Cutting benzo[k]fluoranthene into fragments: lower bounds in the Hubbard model

The molecule is C₂₀H₁₂, with the SMILES C1=CC=C2C=C3C(=CC2=C1)C1=CC=CC2=C1C3=CC=C2. Its 20 carbons, numbered in that order, have one π orbital each, and the 24 bonds are 1–2–…–10, 11–12–…–20, 1–10, 4–9, 6–17, 7–11, 11–16 and 15–20. The Hamiltonian is H = −t Σ hᵢⱼ + U Σ nᵢ↑nᵢ↓, where hᵢⱼ = Σσ (c†ᵢσ cⱼσ + h.c.) hops along a bond. Here t = 1 and U = 3, so energies are in units of t.

We bound E₀, the lowest energy of this finite lattice model with 20 π electrons, using interacting pieces of at most six atoms.

Bounds are rounded outwards (lower ones down, upper ones up), unless marked “about”. Gaps and percentages come from the printed numbers.

From above, the best determinant found, which breaks spin symmetry with |n↑ − n↓| up to 0.60, gives −13.676 and a matrix-product state of bond dimension 300 gives E₀ ≤ −16.052, with a hopping energy of −25.2. For a lower bound, put xᵢ = nᵢ − 1 and qᵢ = xᵢ²/2. Since Σxᵢ = 0, the on-site terms equal 3Σqᵢ, and any multiple μΣxᵢ can be subtracted. If H is cut into pieces, E₀ is at least the sum of their lowest eigenvalues, each taken over all electron numbers N and spins S (Anderson's bound).

Start with the pentagons and hexagons. Each term is shared equally among those of the five pieces that contain it. Here μ = 0. Like pieces share a row.

piece | how many | N, S | energy ≥
−(h₁₂ + h₁,₁₀ + h₂₃ + h₃₄ + h₉,₁₀) − (1/2)h₄₉ + 3(q₁ + q₂ + q₃ + q₁₀) + (3/2)(q₄ + q₉) | 1 | 6, 0 | −4.3733
−(h₄₅ + h₅₆ + h₇₈ + h₈₉) − (1/2)(h₄₉ + h₆₇) + (3/2)(q₄ + q₆ + q₇ + q₉) + 3(q₅ + q₈) | 1 | 6, 0 | −4.2415
−(1/2)(h₆₇ + h₁₁,₁₆ + h₁₆,₁₇) − (h₆,₁₇ + h₇,₁₁) + (3/2)(q₆ + q₇ + q₁₁ + q₁₇) + q₁₆ | 1 | 5, 1/2 | −3.2009
−(h₁₁,₁₂ + h₁₂,₁₃ + h₁₃,₁₄ + h₁₄,₁₅) − (1/2)(h₁₁,₁₆ + h₁₅,₁₆) + (3/2)(q₁₁ + q₁₅) + 3(q₁₂ + q₁₃ + q₁₄) + q₁₆ | 2 | 6, 0 | −4.0315

So E₀ ≥ −4.3733 − 4.2415 − 3.2009 − 2×4.0315 = −19.8787. The pieces' ground states disagree: ⟨h₆₇⟩ is 0.43 in {6, 7, 11, 16, 17} but 1.06 in {4, 5, 6, 7, 8, 9} (the symmetry-averaged trial state has 0.94), and ⟨q₁₆⟩ is 0.084 in {6, 7, 11, 16, 17} but 0.161 in {15, 16, 17, 18, 19, 20} (the trial state has 0.168). Moving a little of a term to the piece where it contributes the higher energy raises the sum.

The next table tunes the shares, then adds a free-electron piece that spans the whole graph (its minimum is −Σ|one-electron levels|), and then lets overlapping pieces trade terms Sᵢ·Sⱼ, xᵢxⱼ and longer hops that cancel in the sum. Each entry has its own tuned μ.

pieces | how many | atoms in each | equal | tuned | free piece | trades | gap/hopping energy | seconds
bonds | 24 | 2 | −35.34 | −35.29 | −24.75 | −24.75 | 35% | 3.6
stars (an atom and its neighbours) | 20 | 3–4 | −21.30 | −19.06 | −19.06 | −18.93 | 11% | 3.0
connected triples | 36 | 3 | −23.70 | −22.11 | −20.70 | −20.61 | 18% | 6.6
pentagons and hexagons | 5 | 5–6 | −19.88 | −19.59 | −19.04 | −18.88 | 11% | 8.5
connected sets of four | 63 | 4 | −23.74 | −18.73 | −18.73 | −18.06 | 8.0% | 34
bonds with all their neighbours | 24 | 4–6 | −21.06 | −18.37 | −18.37 | −17.34 | 5.1% | 49

For the bonds with all their neighbours, the three steps remove 54%, 0% and 21% of the equal shares' gap. The connected sets of four end above the pentagons and hexagons, although the latter have up to six atoms. Without the free piece, the tuned bonds do worse than simply dropping U, which gives about −28.19.

Here is a whole certificate on the stars, with the shares from the column “tuned” rounded. Here μ = 0. Copies are images under the twofold symmetry of H. A piece's slack is its mean in the symmetry-averaged trial state less its bound.

piece | copies | N, S | energy ≥ | slack
−0.5h₁₂ − 0.6h₂₃ − 0.2q₁ + 2.9q₂ + 0.8q₃ | 2 | 2, 0 or 4, 0 | −0.908 | 0.121
−0.4h₁,₁₀ − 0.3h₉,₁₀ + 0.3q₁ − 0.1q₉ + 1.9q₁₀ | 2 | 2, 0 or 4, 0 | −0.607 | 0.100
−0.7h₃₄ − 0.8h₄₅ − 0.5h₄₉ + 0.3q₃ + 3.2q₄ + 0.6q₅ − 0.1q₉ | 2 | 3, 1/2 or 5, 1/2 | −1.580 | 0.260
−0.2(h₄₅ + h₅₆) + 1.6q₅ + 0.1q₆ | 2 | 3, 1/2 | −0.280 | 0.086
−0.8h₅₆ − 0.5(h₆₇ + h₆,₁₇) + 0.8q₅ + 2.9q₆ | 2 | tie, 3 to 5 electrons | −1.406 | 0.202
−0.5(h₆,₁₇ + h₁₆,₁₇) − 0.7h₁₇,₁₈ + 0.1q₁₆ + 3.1q₁₇ + 0.5q₁₈ | 2 | 4, 1 | −1.277 | 0.214
−0.3h₁₁,₁₂ − 0.4h₁₂,₁₃ − 0.1q₁₁ + 2.3q₁₂ + 0.2q₁₃ | 2 | 2, 0 or 4, 0 | −0.574 | 0.132
−0.5(h₁₁,₁₆ + h₁₆,₁₇) − 0.4h₁₅,₁₆ + 2.9q₁₆ | 1 | tie, 2 to 6 electrons | −1.055 | 0.198
−0.6h₁₂,₁₃ − 0.7h₁₃,₁₄ + 0.2q₁₂ + 2.6q₁₃ + 0.7q₁₄ | 2 | 3, 1/2 | −1.170 | 0.146
−0.3(h₁₃,₁₄ + h₁₄,₁₅) + 0.2q₁₃ + 1.9q₁₄ − 0.1q₁₅ | 2 | 3, 1/2 | −0.484 | 0.096
−0.7(h₁₄,₁₅ + h₁₅,₂₀) − 0.6h₁₅,₁₆ + 0.4(q₁₄ + q₂₀) + 3.2q₁₅ − 0.1q₁₆ | 1 | 4, 1 | −1.560 | 0.221

So E₀ ≥ −2×0.908 − 2×0.607 − 2×1.580 − 2×0.280 − 2×1.406 − 2×1.277 − 2×0.574 − 1.055 − 2×1.170 − 2×0.484 − 1.560 = −19.187. The slacks of all copies add up to 3.133, which is this certificate's gap up to rounding, and 17% of that lies in the piece on {3, 4, 5, 9} and its image. The best entry in the table of all the cuts gives −17.34 ≤ E₀ ≤ −16.052.